Completing the square for LiH₈¹⁰⁺ as a centred heptagonal pyramid

Nucleus 1 (charge 3) is at (0,0,0); nuclei 2–8 (charge 1) are at height z = 0, 1.5 from the z axis, at azimuths 0°, 360/7°, …, 2160/7°; nucleus 9 (charge 1) is at (0,0,1.2). They are held fixed. An electron in ℝ³, at distances r₁, …, r₉ from them, has H = −½Δ − 3/r₁ − 1/r₂ − … − 1/r₉ in atomic units. We bound its ground energy E from below by an inequality that holds point by point.

Bounds are rounded outwards (lower ones down, upper ones up). Gaps, and the percentages of them closed, come from the printed numbers.

For any real vector field F, ‖∇ψ + Fψ‖² ≥ 0 shows that E is at least the infimum of W = V + ½div F − ½|F|², V being H's potential. With unit vectors uᵢ pointing away from the nuclei, div uᵢ = 2/rᵢ. So F = 3u₁ + u₂ + u₃ + u₄ + u₅ + u₆ + u₇ + u₈ + u₉ cancels V exactly, but reaches |F| = 11 far away and proves only E ≥ −60.5.

The point group C₇v makes the sites within {2–8} equivalent. The distances are
site | to 1 | to 2–8 | to 9
1 | – | 1.5 (×7) | 1.2
2 | 1.5 | 1.30 (×2), 2.35 (×2), 2.92 (×2) | 1.92
9 | 1.2 | 1.92 (×7) | –

Keep those cusps but let F = Σ fᵢuᵢ weaken with tᵢ = rᵢ/(rᵢ + 1.5). Then V + ½div F = Σ [(fᵢ − Zᵢ)/rᵢ + ½uᵢ·∇fᵢ], Zᵢ being the charges. Tuning the coefficients, and then searching among round ones nearby, gives
f₁ = 3 − t₁ + 4.8t₁² + 2.1t₁(t₂+t₃+t₄+t₅+t₆+t₇+t₈) + 2.6t₁t₉,
f₂ = 1 − 3.6t₂ − 6.7t₂² + 0.8t₂t₁ + 2.1t₂(t₃+t₈) + 2.6t₂(t₄+t₇) − 1.9t₂(t₅+t₆) + 0.4t₂t₉,
f₉ = 1 + 0.6t₉ − 1.4t₉² + 1.2t₉t₁ − 0.6t₉(t₂+t₃+t₄+t₅+t₆+t₇+t₈),
and the others by symmetry. Far away every t is 1, so Σ fᵢ = 24.1 + 7×(−2.5) + (−2.8) = 3.8 and W = −7.22. At some nearer points, in floating point, with W from the two rounded columns before it:
point | all tᵢ | all fᵢ | V + ½div F | ½F² | W
centroid | 0.08 0.50 0.50 0.50 0.50 0.50 0.50 0.50 0.42 | 3.64 −0.96 −0.96 −0.96 −0.96 −0.96 −0.96 −0.96 0.17 | −5.974 | 4.115 | −10.089
midway 1–9 | 0.29 0.52 0.52 0.52 0.52 0.52 0.52 0.52 0.29 | 5.50 −0.98 −0.98 −0.98 −0.98 −0.98 −0.98 −0.98 0.53 | −6.334 | 2.888 | −9.222
midway 2–3 | 0.47 0.30 0.30 0.54 0.63 0.66 0.63 0.54 0.55 | 7.87 0.20 0.20 −1.40 −1.46 −1.01 −1.46 −1.40 0.04 | −5.960 | 3.625 | −9.585
midway 1–2 | 0.33 0.33 0.44 0.55 0.59 0.59 0.55 0.44 0.49 | 6.07 0.02 −0.65 −1.25 −1.15 −1.15 −1.25 −0.65 0.14 | −6.231 | 3.462 | −9.693
midway 2–9 | 0.39 0.39 0.47 0.56 0.60 0.60 0.56 0.47 0.39 | 6.74 −0.23 −0.74 −1.25 −1.22 −1.22 −1.25 −0.74 0.35 | −5.997 | 4.073 | −10.070
At a nucleus W stays finite, but can depend on the direction of approach: −10.18 ± 0.01 at 1, −8.26 ± 1.79 at 2 and −8.75 ± 1.35 at 9. The lowest value that a search finds is −10.195, at the distances 0.42, 1.9, 1.8, 1.5, 1.2, 1.2, 1.5, 1.8, 1.1 from the nuclei. Points prove nothing between them, so interval arithmetic covers space, up to symmetry, with about 200000 boxes, and proves W ≥ −10.2 in all of them and beyond. Hence E ≥ −10.2.

W is concave in the coefficients, so tuning them is a convex problem. The proved floors below come from unrounded coefficients, tuned with a penalty on their size and a margin far away to spare boxes; the last column is the optimum without those, on sample points and uncertified. If ten million boxes give no proof, the penalty is raised, and the table counts only the last try. Gaps are measured from the top of −10.028 ≤ E ≤ −9.983, which 17 Sturmian shells give in 4.3 s.
terms in fᵢ | coefficients | E ≥ | gap/(−E) | boxes | time | optimum
tᵢ | 3 | −12.2 | 22% | 2000 | 0.5 s | −12.0
up to tᵢ² | 6 | −10.87 | 8.9% | 10000 | 0.8 s | −10.84
up to tᵢ⁴ | 12 | −10.24 | 2.6% | 70000 | 1.8 s | −10.19
up to tᵢ², tᵢtⱼ | 15 | −10.12 | 1.4% | 800000 | 14 s | −10.10
up to tᵢ³, tᵢtⱼ | 18 | −10.092 | 1.1% | 1000000 | 22 s | −10.066
up to tᵢ⁴, tᵢtⱼ, tᵢ²tⱼ, tᵢtⱼ² | 39 | −10.027 | 0.44% | 3000000 | 51 s | −10.015

From the optimum −10.84, two more powers of tᵢ close 76% of the gap, and the products tᵢtⱼ instead close 86%. Leaving out one product and its symmetric partners lowers the optimum −10.10 to −10.16 for t₁t₉ (1.2 apart), −10.13 for t₁t₂ (1.5 apart) and −10.13 for t₂t₉ (1.92 apart), but widens the fourth row's optimal gap by under a fifth for t₂t₃ (1.30 apart), t₂t₄ (2.35 apart) or t₂t₅ (2.92 apart).